Raising a lower bound a few operators at a time: 6 electrons in 5 orbitals of fulminic acid with its C–N–O angle at 80°

Fulminic acid (CHNO, SMILES C#[N+][O-]), with its C–N–O angle set to 80°. Bond lengths in Å: C–N 1.15; C–H 1.04. We keep 6 electrons in 5 localized RHF/6-31G* orbitals, and freeze the other 16. Filled in the mean field: 1 = σ(C–H), 2 = π(C–N), 3 = p(O). Empty: 4 = π*(C–N), 5 = σ*(C–H).

Let a_p and b_p remove an up and a down electron from orbital p, and E_pq = a_p†a_q + b_p†b_q. Then H = Σ h_pq E_pq + ½ Σ (pq|rs) (E_pq E_rs − δ_qr E_ps) is defined by these rounded integrals, with h_pq = h_qp and (pq|rs) = (qp|rs) = (rs|pq). Any others are set to zero. That can drop small repulsion integrals. With that and the rounding, this H is only a model of the active space. Energies are in millihartree.
h11 = −2861, h22 = −2565, h33 = −2557, h44 = −2175, h55 = −1790, h15 = −261, h23 = −162, h24 = −116, h34 = 6
(11|11) = 716, (11|22) = 403, (11|33) = 265, (11|44) = 402, (11|55) = 669, (22|22) = 539, (22|33) = 359, (22|44) = 529, (22|55) = 382, (33|33) = 772, (33|44) = 379, (33|55) = 253, (44|44) = 554, (44|55) = 379, (55|55) = 690
(12|12) = 23, (13|13) = 2, (14|14) = 32, (15|15) = 156, (23|23) = 10, (24|24) = 152, (25|25) = 14, (34|34) = 27, (45|45) = 18
(11|15) = 27, (11|23) = −21, (11|24) = 118, (11|34) = −29, (22|15) = 87, (22|23) = 10, (22|24) = −18, (22|34) = −34, (33|15) = 38, (33|23) = 12, (33|24) = −39, (33|34) = 82, (44|15) = 84, (44|23) = 15, (44|24) = −53, (44|34) = −33, (55|15) = −23, (55|23) = −19, (55|24) = 109, (55|34) = −26
(12|13) = −6, (12|14) = 26, (12|25) = 16, (12|35) = −4, (12|45) = 18, (13|14) = −8, (13|25) = −4, (13|45) = −5, (14|25) = 18, (14|35) = −5, (14|45) = 21, (15|23) = −5, (15|24) = 34, (15|34) = −9, (23|24) = −29, (23|34) = −2, (24|34) = 2, (25|35) = −3, (25|45) = 15, (35|45) = −4

E₀ is the lowest energy of this finite-basis H for 6 electrons with total spin 0. ⟨H⟩ is linear in the moments γ_pq = ⟨E_pq⟩ and Γ(pq|rs) = ⟨E_pq E_rs⟩ − δ_qr γ_ps, the spin-free one- and two-electron reduced density matrices (RDMs). As H is real, we can take the state to be real, with γ_pq = γ_qp and Γ(pq|rs) = Γ(rs|pq) = Γ(qp|sr). Minimizing ⟨H⟩ over all values of the moments that meet a chosen set of necessary conditions is a semidefinite program, and gives a lower bound (the variational 2-RDM method, or bootstrap).

Our operators are the excitations E_pq, the triplet excitations M_pq = √6 b_p†a_q, the singlet pairs S_pq = b_q a_p + b_p a_q, the triplet pairs T_pq = √6 a_q a_p, the hole pairs S† and T†, and c_p = √2 a_p and c†. The square roots only clear fractions. Averaging a state over all directions of its spin leaves γ and Γ unchanged, so we always do so, for trial states too. Then γ and Γ determine the averages of our operators' products. Normal ordering gives
⟨E_pq†E_rs⟩ = δ_pr γ_qs + Γ(qp|rs)
⟨M_pq†M_rs⟩ = 3δ_pr γ_qs − Γ(qp|rs) − 2Γ(qs|rp)
⟨S_pq†S_rs⟩ = Γ(pr|qs) + Γ(ps|qr)
⟨T_pq†T_rs⟩ = Γ(pr|qs) − Γ(ps|qr)
For holes, add 2δ_pq w_rs + 2δ_rs w_pq − δ_ps w_rq − δ_rq w_ps to each Γ(pq|rs), where w = δ − γ.

The N-representability conditions that we impose are:
- Sum rules, two for the number of electrons and one for the total spin: Σ γ_pp = 6, Σ_r Γ(pq|rr) = 5γ_pq and Σ_r Γ(pr|rq) = −γ_pq.
- Box bounds: 0 ≤ γ_pp ≤ 2, 0 ≤ Γ(pp|qq) ≤ 4, and any other γ is within ±1 and Γ within ±2.
- ⟨A†A⟩ ≥ 0 for each single operator A above.
- The square O†O has ⟨O†O⟩ ≥ 0 for every real combination O of the operators in a chosen basis, so that their moment matrix ⟨A†B⟩ is positive semidefinite. It has a block for each type of operator, and the constant 1 counts as type E. Complete blocks give the P (S, T), Q (S†, T†) and G (E, M) conditions.

This H is small enough to diagonalize, so we do that first. To make a trial state, we take the main kets of the exact lowest state, and optimize and round their amplitudes. This trial state, which we don't normalize, gives an upper bound. In its kets, pq creates the singlet pair a_p†b_q† + a_q†b_p†, and pp creates a_p†b_p†.
ψ = 200|11 22 33⟩ − 39|11 33 44⟩ − 15|22 33 55⟩ − 7|11 23 44⟩ − 5|11 22 44⟩ − 4|11 24 33⟩ + 4|12 33 45⟩ + 3|11 22 34⟩ − 3|22 33 44⟩ + 3|33 44 55⟩ − |13 22 45⟩
Its energy is U ≈ −9945.873, and its correlation energy, counted from its first ket, is 45. The orbitals hold 1.99, 1.92, 2.00, 0.08 and 0.01 electrons. By the gap we mean U minus the lower bound, and by a gain or loss a rise or fall of the lower bound. We also solve with complete blocks beforehand, and use that bound and E₀ to judge our progress and decide when to stop.

We start from an empty basis, and add 38 operators by a quick search that, after each solve, takes the candidate with the highest estimated gain per operator. That gives this basis:
Block E: E12, E13, E14, E31, E35, E52, E54
Block M: M15, M22, M23, M33, M34, M43
Block S: all but S12, S13, S14, S23, S33 and S35
Block S†: all but S11†, S15†, S24† and S55†
Block T†: T23†, T24†, T34†
Block c†: c2†, c3†
The bound is then −10048.2.

At each step we look for single operators or small groups that would rule out the current minimizer, and shortlist them, mainly by cheap estimates that use ψ. We try each candidate by solving again, and keep the one that raises the bound most per operator. Those that we show or work through are picked afterwards: the winner, and a sample that favours large gains and violations. Choices are made before rounding, and ties or very near ties are broken arbitrarily. Gains, losses and computed bounds follow from the rounded gaps, so a very small gain or loss shows as zero. Moments, matrix entries, weights and other diagnostics are each rounded from unrounded values, so they can disagree in the last digits, or show as zero when small. Numbers are computed in floating point unless they are called proved. Proved bounds are rounded outwards, and the windows between them come from the printed numbers, as do percentages. By the minimizer we mean the optimal moments, taken near their analytic centre if they aren't unique.

In tables, O combines the new operators, and perhaps some already in the basis, so that its square has a negative average at the minimizer.

Steps 1 to 8, showing only what we keep:
step | gap | add | O | ⟨O†O⟩ | in ψ | gain
1 | 102.3 | M44 | M15 − M44 | −1.0 | 0.05 | 15.5
2 | 86.8 | E21 | E12 + E21 | −3.5 | 0.10 | 19.4
3 | 67.4 | S24† | S24† + 0.8 S34† | −0.13 | 0.001 | 9.1
4 | 58.3 | M51 | M15 + 0.9 M34 − 0.3 M51 | −0.31 | 0.32 | 9.0
5 | 49.3 | S11† | S11† + 0.8 S22† + 0.3 S44† | −0.43 | 0.086 | 7.4
6 | 41.9 | S55† | S11† + 0.2 S55† | −0.087 | 0.063 | 15.3
7 | 26.57 | E15, E24, E42, E43 | E15 + 0.4 E24 + 0.3 E42 − 0.3 E43 | −0.52 | 0.24 | 14.21
8 | 12.36 | E51 | E15 + 0.9 E24 + 0.3 E42 + 0.2 E51 | −0.061 | 0.049 | 3.70

The dual solution is a certificate: it writes ⟨H⟩ as the bound plus nonnegative terms, such as weighted squares. A term's slack is its value in ψ, so the slacks add up to the gap and show where the bound, or ψ, falls short. In a tight certificate, an operator's square can therefore have a large weight only if the operator nearly annihilates ψ. A certificate's split into squares isn't unique, so squares that we quote in different places can come from different splits.

Step 9. The gap is 8.66. We try 32 candidates, and show 10.
Terms with most slack, taking at most one from each block: the square of S12† + 0.44 S14† − 0.15 S13† − 0.15 S35† + … with weight 111 has 1.4; the square of S25 + 0.31 S45 with weight 99 has 1.2.
(a) The minimizer has Γ(12|52) = −0.045 (0.00 in ψ; coefficient 32 in ⟨H⟩, counting every term with this moment), γ22 = 1.921, γ55 = 0.026, Γ(11|22) = 3.82, Γ(12|21) = −1.90, Γ(22|55) = 0.02 and Γ(25|52) = −0.02. For O = M12 − 0.9 M25,
⟨O†O⟩ = [3γ22 − 2Γ(11|22) − Γ(12|21)] + 0.81[3γ55 − 2Γ(22|55) − Γ(25|52)] + 5.4Γ(12|52) = 0.023 + 0.047 − 0.243 = −0.173, against 0.037 in ψ.
Adding M12 and M25 gains 0.35, though neither helps alone.
(b) The minimizer has Γ(13|52) = 0.052 (0.00 in ψ; coefficient −8 in ⟨H⟩), γ33 = 1.99, Γ(13|31) = −1.96 and Γ(25|52) = −0.019. For O = E25 − 0.9 E13,
⟨O†O⟩ = [γ55 + Γ(25|52)] + 0.81[γ33 + Γ(13|31)] − 1.8Γ(13|52) = 0.007 + 0.024 − 0.094 = −0.063, against 0.012 in ψ.
Adding E25 gains 0.86.
(c) The minimizer has Γ(12|52) = −0.05 (0.00 in ψ; coefficient 32 in ⟨H⟩). For A = S15†, B = S22† and C = S44†,
⟨A†A⟩ = 2 − γ11 − γ55 + Γ(11|55) + Γ(15|51) = 0
⟨A†B⟩ = 2Γ(12|52) = −0.09, ⟨B†B⟩ = 4 − 4γ22 + 2Γ(22|22) = 0.15
⟨A†C⟩ = 2Γ(14|54) = 0.02, ⟨B†C⟩ = 2Γ(24|24) = −0.75, ⟨C†C⟩ = 4 − 4γ44 + 2Γ(44|44) = 3.80
So O = A + B + 0.2C has ⟨O†O⟩ = −0.17, against 0.001 in ψ.
Adding S15† gains 1.06.
Gains from other candidates: M12 and M35 → 0.26; M42 → 1.03; M55 → 0.87; S12 → 0.54; S23 → 0.56; T15, T24 and T34 → 0.09; T15† → 0.33.
We keep S15†, which puts a singlet pair into σ(C–H) and σ*(C–H). Since S15† puts an electron into the nearly full σ(C–H), it nearly annihilates ψ, and its square averages to only 0.0012 there. The new certificate has S15† in the square of S15† + 0.18 S24† − 0.08 S11† + 0.03 S22† + …, with weight 233, and its cross terms with S15† supply 27 of the coefficient 32 of Γ(12|52) in ⟨H⟩.

Step 10. The gap is 7.60. We try 30 candidates, and show 10.
Slack in each block or other part of the certificate, leaving out any that rounds to zero: single operators 0.4, E 1.3, M 0.5, S 1.7, S† 3.6, T† 0.1.
The minimizer has Γ(12|25) = 0.04 (0.00 in ψ; coefficient 32 in ⟨H⟩). For A = M15, B = M22, C = M51 and D = M42,
⟨A†A⟩ = 3γ55 − 2Γ(11|55) − Γ(15|51) = 0.065
⟨A†B⟩ = −2Γ(12|25) − Γ(15|22) = −0.010, ⟨B†B⟩ = 3γ22 − 3Γ(22|22) = 0.012
⟨A†C⟩ = −3Γ(15|15) = 0.564, ⟨B†C⟩ = −2Γ(12|25) − Γ(15|22) = −0.01, ⟨C†C⟩ = 3γ11 − 2Γ(11|55) − Γ(15|51) = 5.93
⟨A†D⟩ = −2Γ(14|25) − Γ(15|24) = 0.30, ⟨B†D⟩ = −3Γ(22|24) = 0.11, ⟨C†D⟩ = −2Γ(12|45) − Γ(15|42) = 0.05, ⟨D†D⟩ = 3γ22 − 2Γ(22|44) − Γ(24|42) = 5.73
So O = A + 0.6B − 0.1C − 0.06D has ⟨O†O⟩ = −0.018, against 0.013 in ψ.
Adding M42 gains 0.75.
Other candidates:
add | O | ⟨O†O⟩ | in ψ | gain
E25 | E25 + E31 | −0.23 | 0.006 | 0.41
E32 | E15 − E32 | −0.21 | 0.017 | 0.14
M11 | M11 + M22 − 0.2 M23 | −0.025 | 0.0025 | 0.75
M32 | M32 − 0.8 M15 | −0.13 | 0.031 | 0.63
M55 | M55 − 0.6 M22 + 0.6 M44 | −0.019 | 0.0087 | 0.75
S12 | S25 + 0.9 S45 + 0.1 S12 | −0.012 | 0.020 | 0.47
S23 | S55 + 0.9 S44 − 0.6 S24 + 0.18 S22 + 0.12 S11 − 0.1 S23 | −0.0060 | 0.013 | 0.23
T15, T24, T34 | T15 + 0.8 T24 − 0.2 T34 | −0.028 | 0.0041 | 0.04
T12†, T35† | T12† + T35† | −0.43 | 0.013 | 0.12
We keep M42, which moves an electron from π(C–N) to π*(C–N) and flips its spin. The new certificate has M42 in the square of M15 − 0.32 M44 − 0.2 M34 − 0.06 M42 + …, with weight 61, and its cross terms with M42 supply 14 of the coefficient 36 of Γ(14|25) in ⟨H⟩.

Step 11. The gap is 6.85. We try 31 candidates, and show 9.
The minimizer has Γ(25|52) = −0.021 (−0.012 in ψ; coefficient 14 in ⟨H⟩) and Γ(12|45) = −0.039 (−0.021 in ψ; coefficient 36 in ⟨H⟩). For A = S25, B = S45 and C = S14,
⟨A†A⟩ = Γ(22|55) + Γ(25|52) = 0.0033
⟨A†B⟩ = Γ(24|55) + Γ(25|54) = −0.0090, ⟨B†B⟩ = Γ(44|55) + Γ(45|54) = 0.024
⟨A†C⟩ = Γ(12|45) + Γ(15|42) = −0.0120, ⟨B†C⟩ = Γ(14|45) + Γ(15|44) = −0.001, ⟨C†C⟩ = Γ(11|44) + Γ(14|41) = 0.071
So O = A + 0.3B + 0.2C has ⟨O†O⟩ = −0.0020, against 0.011 in ψ.
Adding S14 gains 0.11.
Other candidates:
add | O | ⟨O†O⟩ | in ψ | gain
1 | E24 + 0.2 E42 + 0.04 E51 − 0.03 E43 + 0.04 | −0.0015 | 0.0015 | 0.23
E22 | E24 + 0.2 E42 + 0.04 E51 − 0.03 E43 + 0.02 E22 | −0.0018 | 0.0013 | 0.26
E25 | E25 + 0.9 E31 | −0.090 | 0.0056 | 0.25
E32 | E32 − 0.9 E15 | −0.072 | 0.015 | 0.05
E41 | E14 + 0.05 E52 + 0.04 E41 | −0.0025 | 0.0033 | 0.15
M11 | M22 + 0.9 M11 − 0.2 M23 | −0.022 | 0.0026 | 0.93
M24 | M24 + 0.9 M15 − 0.2 M42 − 0.12 M51 | −0.035 | 0.018 | 2.16
T15† | T15† + T24† | −0.057 | 0.0026 | 0.19
We keep M24, which moves an electron from π*(C–N) to π(C–N) and flips its spin. To see why M24 and M42 go together, note that M24|11 33 44⟩ = −M42|11 22 33⟩. These kets have amplitudes −39 and 200 in ψ, so they cancel in M24 − 0.2 M42. Its square averages to 0.010 in ψ, against 0.23 for M24 alone. The new certificate has M24 in the square of M24 + 0.38 M33 + 0.37 M44 − 0.19 M42 + …, with weight 99, and its cross terms with M24 supply 111 of the coefficient 152 of Γ(24|24) in ⟨H⟩.

Step 12. The gap is 4.69. We try 24 candidates, and show 11.
Slack by part: single operators 0.44, E 2.08, M 0.42, S 0.46, S† 1.14, T† 0.15.
Terms with most slack: the square of E12 + 0.46 E54 + 0.35 E31 − 0.17 E13 + … with weight 101 has 1.3; the square of S11† − 0.8 S15† − 0.1 S24† + 0.09 S55† + … with weight 126 has 0.42.
(a) The minimizer has Γ(15|23) = 0.16 (0.00 in ψ; coefficient −10 in ⟨H⟩), γ22 = 1.92, γ55 = 0.02, Γ(15|51) = 0.00 and Γ(23|32) = −1.91. For O = E15 − E32,
⟨O†O⟩ = [γ55 + Γ(15|51)] + [γ22 + Γ(23|32)] − 2Γ(15|23) = 0.02 + 0.01 − 0.32 = −0.29, against 0.017 in ψ.
Adding E32 gains 0.17.
(b) The minimizer has Γ(13|41) = −0.013 (−0.027 in ψ; coefficient −16 in ⟨H⟩) and Γ(14|41) = −0.088 (−0.080 in ψ; coefficient 32 in ⟨H⟩). For A = M11, B = M44 and C = M34,
⟨A†A⟩ = 3γ11 − 3Γ(11|11) = 0.006
⟨A†B⟩ = −Γ(11|44) − 2Γ(14|41) = 0.011, ⟨B†B⟩ = 3γ44 − 3Γ(44|44) = 0.015
⟨A†C⟩ = −Γ(11|34) − 2Γ(13|41) = −0.008, ⟨B†C⟩ = −3Γ(34|44) = 0.015, ⟨C†C⟩ = 3γ44 − 2Γ(33|44) − Γ(34|43) = 0.023
So O = A − 0.9B + 0.7C has ⟨O†O⟩ = −0.020, against 0.0092 in ψ.
Adding M11 gains 0.76.
(c) The minimizer has Γ(44|55) = 0.019 (0.002 in ψ) and Γ(44|44) = 0.085 (0.079 in ψ). For A = M55 and B = M44,
⟨A†A⟩ = 3γ55 − 3Γ(55|55) = 0.011
⟨A†B⟩ = −Γ(44|55) − 2Γ(45|54) = −0.020, ⟨B†B⟩ = 3γ44 − 3Γ(44|44) = 0.015
So O = A + 0.9B has ⟨O†O⟩ = −0.013, against 0.0029 in ψ.
Adding M55 gains 0.76.
Gains from other candidates: E23 → 0.06; E25 → 0.44; E34 → 0.03; E45 → 0.14; M25 and M31 → 0.15; S23 → 0.15; T15 and T24 → 0.15; T15† → 0.26.
We keep M11, which flips the spin in σ(C–H). The new certificate has M11 in the square of M11 + 0.92 M22 + 0.27 M33 + 0.19 M24 + …, with weight 60.

Step 13. The gap is 3.93. We try 23 candidates, and show 9.
(a) The minimizer has Γ(15|23) = 0.14 (0.00 in ψ; coefficient −10 in ⟨H⟩), γ22 = 1.92, γ55 = 0.02, Γ(15|51) = 0.00 and Γ(23|32) = −1.91. For O = E15 − E32,
⟨O†O⟩ = [γ55 + Γ(15|51)] + [γ22 + Γ(23|32)] − 2Γ(15|23) = 0.02 + 0.01 − 0.28 = −0.25, against 0.017 in ψ.
Adding E32 gains 0.22.
(b) The minimizer has Γ(15|23) = 0.14 (0.00 in ψ; coefficient −10 in ⟨H⟩) and Γ(13|25) = −0.14 (0.00 in ψ; coefficient −8 in ⟨H⟩). For A = T12† and B = T35†,
⟨A†A⟩ = 6 − 3γ11 − 3γ22 + Γ(11|22) − Γ(12|21) = 0.01
⟨A†B⟩ = Γ(13|25) − Γ(15|23) = −0.28, ⟨B†B⟩ = 6 − 3γ33 − 3γ55 + Γ(33|55) − Γ(35|53) = 0.02
So O = A + B has ⟨O†O⟩ = −0.53, against 0.013 in ψ.
Adding T12† and T35† gains 0.20, though neither helps alone.
(c) The minimizer has Γ(13|25) = −0.14 (0.00 in ψ; coefficient −8 in ⟨H⟩), γ11 = 1.98, Γ(13|31) = −1.98 and Γ(25|52) = −0.01. For O = E25 + E31,
⟨O†O⟩ = [γ55 + Γ(25|52)] + [γ11 + Γ(13|31)] + 2Γ(13|25) = 0.01 + 0.00 − 0.28 = −0.27, against 0.006 in ψ.
Adding E25 gains 0.25.
Gains from other candidates: E45 → 0.24; M25 and M31 → 0.19; M32 → 0.23; T15 and T24 → 0.09; T15, T24 and T34 → 0.11; T15† → 0.19.
We keep E25, which moves an electron from σ*(C–H) to π(C–N). Since E25 takes an electron from the nearly empty σ*(C–H), it nearly annihilates ψ, and its square averages to only 0.0012 there. The new certificate has E25 in the square of E25 + 0.94 E12 + 0.72 E35 − 0.55 E14 + …, with weight 6.3, and its cross terms with E25 supply 12 of the coefficient 32 of Γ(12|52) in ⟨H⟩.

Step 14. The gap is 3.68. We try 20 candidates, and show 9.
add | O | ⟨O†O⟩ | in ψ | gain
E23 | E15 + 0.2 E23 + 0.08 E51 + 0.04 E42 | −0.0031 | 0.0043 | 0.12
E33 | E15 + 0.4 E24 + 0.12 E42 + 0.1 E51 − 0.03 E43 + 0.01 E33 | −0.00040 | 0.0020 | 0.04
E45 | E35 − E45 − 0.6 E21 | −0.020 | 0.017 | 0.24
M21, M31, M45 | M31 + 0.4 M45 + 0.3 M21 | −0.0023 | 0.010 | 0.02
S23 | S55 + 0.5 S44 + 0.1 S11 + 0.1 S22 − 0.06 S23 | −0.0035 | 0.0034 | 0.21
S33 | S24 − 0.6 S44 − 0.26 S34 − 0.1 S22 − 0.013 S11 − 0.01 S33 | −0.00061 | 0.0037 | 0.04
T15, T24 | T15 + 0.3 T24 | −0.0030 | 0.0028 | 0.04
T15, T24, T34 | T15 + 0.7 T24 − 0.2 T34 | −0.010 | 0.0040 | 0.05
T15† | T15† + T24† | −0.017 | 0.0026 | 0.11
We keep E45, which moves an electron from σ*(C–H) to π*(C–N).

Step 15. The gap is 3.44. We try 18 candidates, and show 7.
(a) The minimizer has Γ(12|54) = −0.005 (−0.001 in ψ; coefficient 36 in ⟨H⟩) and Γ(14|52) = 0.0038 (0.0006 in ψ; coefficient 36 in ⟨H⟩). For A = T15, B = T24 and C = T34,
⟨A†A⟩ = Γ(11|55) − Γ(15|51) = 0
⟨A†B⟩ = Γ(12|54) − Γ(14|52) = −0.0085, ⟨B†B⟩ = Γ(22|44) − Γ(24|42) = 0.018
⟨A†C⟩ = Γ(13|54) − Γ(14|53) = 0.004, ⟨B†C⟩ = Γ(23|44) − Γ(24|43) = 0.057, ⟨C†C⟩ = Γ(33|44) − Γ(34|43) = 0.24
So O = A + 0.8B − 0.2C has ⟨O†O⟩ = −0.012, against 0.0041 in ψ.
Adding T15, T24 and T34 gains 0.27.
(b) The minimizer has γ55 = 0.017 (0.013 in ψ) and γ44 = 0.086 (0.082 in ψ). For A = T15† and B = T24†,
⟨A†A⟩ = 6 − 3γ11 − 3γ55 + Γ(11|55) − Γ(15|51) = 0
⟨A†B⟩ = Γ(12|54) − Γ(14|52) = −0.008, ⟨B†B⟩ = 6 − 3γ22 − 3γ44 + Γ(22|44) − Γ(24|42) = 0
So O = A + B has ⟨O†O⟩ = −0.016, against 0.0026 in ψ.
Adding T15† gains 0.35.
Gains from other candidates: the constant → 0.07; E22 → 0.10; E34 → 0.08; E44 → 0.04; S23 → 0.23.
We keep T15†, which puts a triplet pair into σ(C–H) and σ*(C–H). The new certificate has T15† in the square of T15† + 0.45 T24† − 0.31 T34† + …, with weight 54.

Step 16. The gap is 3.09. We try 14 candidates.
Terms with most slack: the square of E12 − 0.96 E45 − 0.5 E21 + 0.42 E54 + … with weight 46 has 0.9; the square of S24 − 0.61 S44 − 0.58 S15 − 0.25 S34 + … with weight 50 has 0.26.
As a check, we then solve for each operator not yet in block E, with these gains: the constant → 0.06; E11 → 0.06; E22 → 0.09; E23 → 0.01; E32 → 0.00; E33 → 0.06; E34 → 0.09; E41 → 0.04; E44 → 0.02; E53 → 0.01; E55 → 0.00.
And for each not yet in block M: M12 → 0.00; M13 → 0.00; M14 → 0.00; M21 → 0.00; M25 → 0.00; M31 → 0.00; M32 → 0.03; M35 → 0.00; M41 → 0.00; M45 → 0.00; M52 → 0.00; M53 → 0.00; M54 → 0.00; M55 → 0.00.
And for each not yet in block S: S12 → 0.00; S13 → 0.00; S14 → 0.00; S23 → 0.26; S33 → 0.06; S35 → 0.00.
The best of these is also the best of our candidates. We keep S23, which takes a singlet pair from π(C–N) and p(O).

Step 17. The gap is 2.830. We try 12 candidates, and show 7.
add | O | ⟨O†O⟩ | in ψ | gain
E11 | E15 + 0.5 E24 + 0.13 E42 + 0.1 E51 − 0.03 E43 + 0.02 E11 | −0.00069 | 0.0016 | 0.065
E22 | E15 + 0.5 E24 + 0.13 E42 + 0.1 E51 − 0.03 E43 + 0.02 E22 | −0.0010 | 0.0015 | 0.087
E34 | E15 − 0.9 E34 − 0.4 E24 + 0.1 E51 | −0.0057 | 0.0036 | 0.058
E41 | E25 − 0.7 E31 + 0.5 E14 + 0.5 E45 + 0.03 E41 | −0.00084 | 0.0031 | 0.017
E44 | E15 + 0.25 E24 + 0.09 E51 + 0.086 E42 − 0.04 E44 − 0.02 E43 | −0.00018 | 0.0013 | 0.015
M32 | M22 + 0.9 M32 + 0.7 M11 + 0.3 M33 + 0.2 M34 | −0.0010 | 0.00010 | 0.014
S33 | S24 − S44 − 0.2 S34 − 0.18 S22 + 0.06 S23 − 0.03 S33 | −0.0013 | 0.0038 | 0.099
We keep S33, which takes a singlet pair from p(O). The new certificate has S33 in the square of S44 − 0.9 S24 + 0.25 S15 + 0.022 S33 + …, with weight 50, and its cross terms with S33 supply 4.4 of the coefficient 27 of Γ(34|34) in ⟨H⟩.

Step 18. The gap is 2.731. We try 16 candidates, and show 8.
add | O | ⟨O†O⟩ | in ψ | gain
1 | E15 + 0.4 E24 + 0.12 E42 + 0.1 E51 − 0.03 E43 + 0.03 | −0.00070 | 0.0022 | 0.068
E11 | E15 + 0.5 E24 + 0.13 E42 + 0.1 E51 − 0.03 E43 + 0.02 E11 | −0.00077 | 0.0016 | 0.069
E22 | E15 + 0.5 E24 + 0.13 E42 + 0.1 E51 − 0.03 E43 + 0.02 E22 | −0.0011 | 0.0015 | 0.091
E33 | E15 + 0.44 E24 + 0.12 E42 + 0.1 E51 − 0.03 E43 + 0.02 E33 | −0.00067 | 0.0019 | 0.065
E34 | E15 − 0.9 E34 − 0.4 E24 + 0.1 E51 | −0.0055 | 0.0036 | 0.056
M32 | M22 + 0.9 M32 + 0.7 M11 + 0.3 M33 + 0.2 M34 | −0.0011 | 0.00010 | 0.015
S12, S13 | S45 + 0.3 S25 + 0.06 S12 − 0.03 S13 | −0.0016 | 0.0029 | 0.027
S12, S35 | S45 + 0.3 S25 − 0.1 S35 + 0.06 S12 | −0.00030 | 0.0024 | 0.001
We keep E22, which counts the electrons in π(C–N).

With 21 operators added, the bound is −9948.513 and the gap is 2.640. We stop here to keep the program small.

Gains from completing one block: E → 0.708; M → 0.022; S → 0.031; T → 0.000; T† → 0.000.
Completing every block, which gives all of P, Q and G, would leave a gap of 1.918. Adding the T1 and T2 conditions as well, ⟨O†O + OO†⟩ ≥ 0 for every cubic O, would leave 0.217.

The sum-of-squares certificate for the conditions that we chose, rounded to rational numbers and verified in exact arithmetic, proves E₀ ≥ −9948.514. These are some of its main squares:
weight | operator | slack
241 | E15 + 0.2 E24 + 0.09 E51 + 0.07 E42 + … | 0.24
187 | S11† − 0.16 S15† + 0.1 S22† + 0.08 S55† + … | 0.10
113 | S55 − 0.61 S15 + 0.12 S44 + 0.08 S11 + … | 0.06
57 | S22† − 0.82 S24† + 0.21 S44† + … | 0.03
54 | M24 + 0.54 M34 + 0.49 M44 + 0.32 M33 + … | 0.10
48 | S44 − 0.92 S24 + 0.37 S15 + 0.19 S34 + … | 0.14
Note that E15|22 33 55⟩ = E51|11 22 33⟩. These kets have amplitudes −15 and 200 in ψ, so they cancel in E15 + 0.075 E51. Its square averages to 0.00086 in ψ, against 0.012 for E15 alone.

With the trial state, we have proved −9948.514 ≤ E₀ ≤ −9945.873, a window of 2.641, or 5.9% of ψ's correlation energy. Our earlier diagonalization gave E₀ ≈ −9946.088, so the lower bound is off by 2.426 and the upper by 0.215.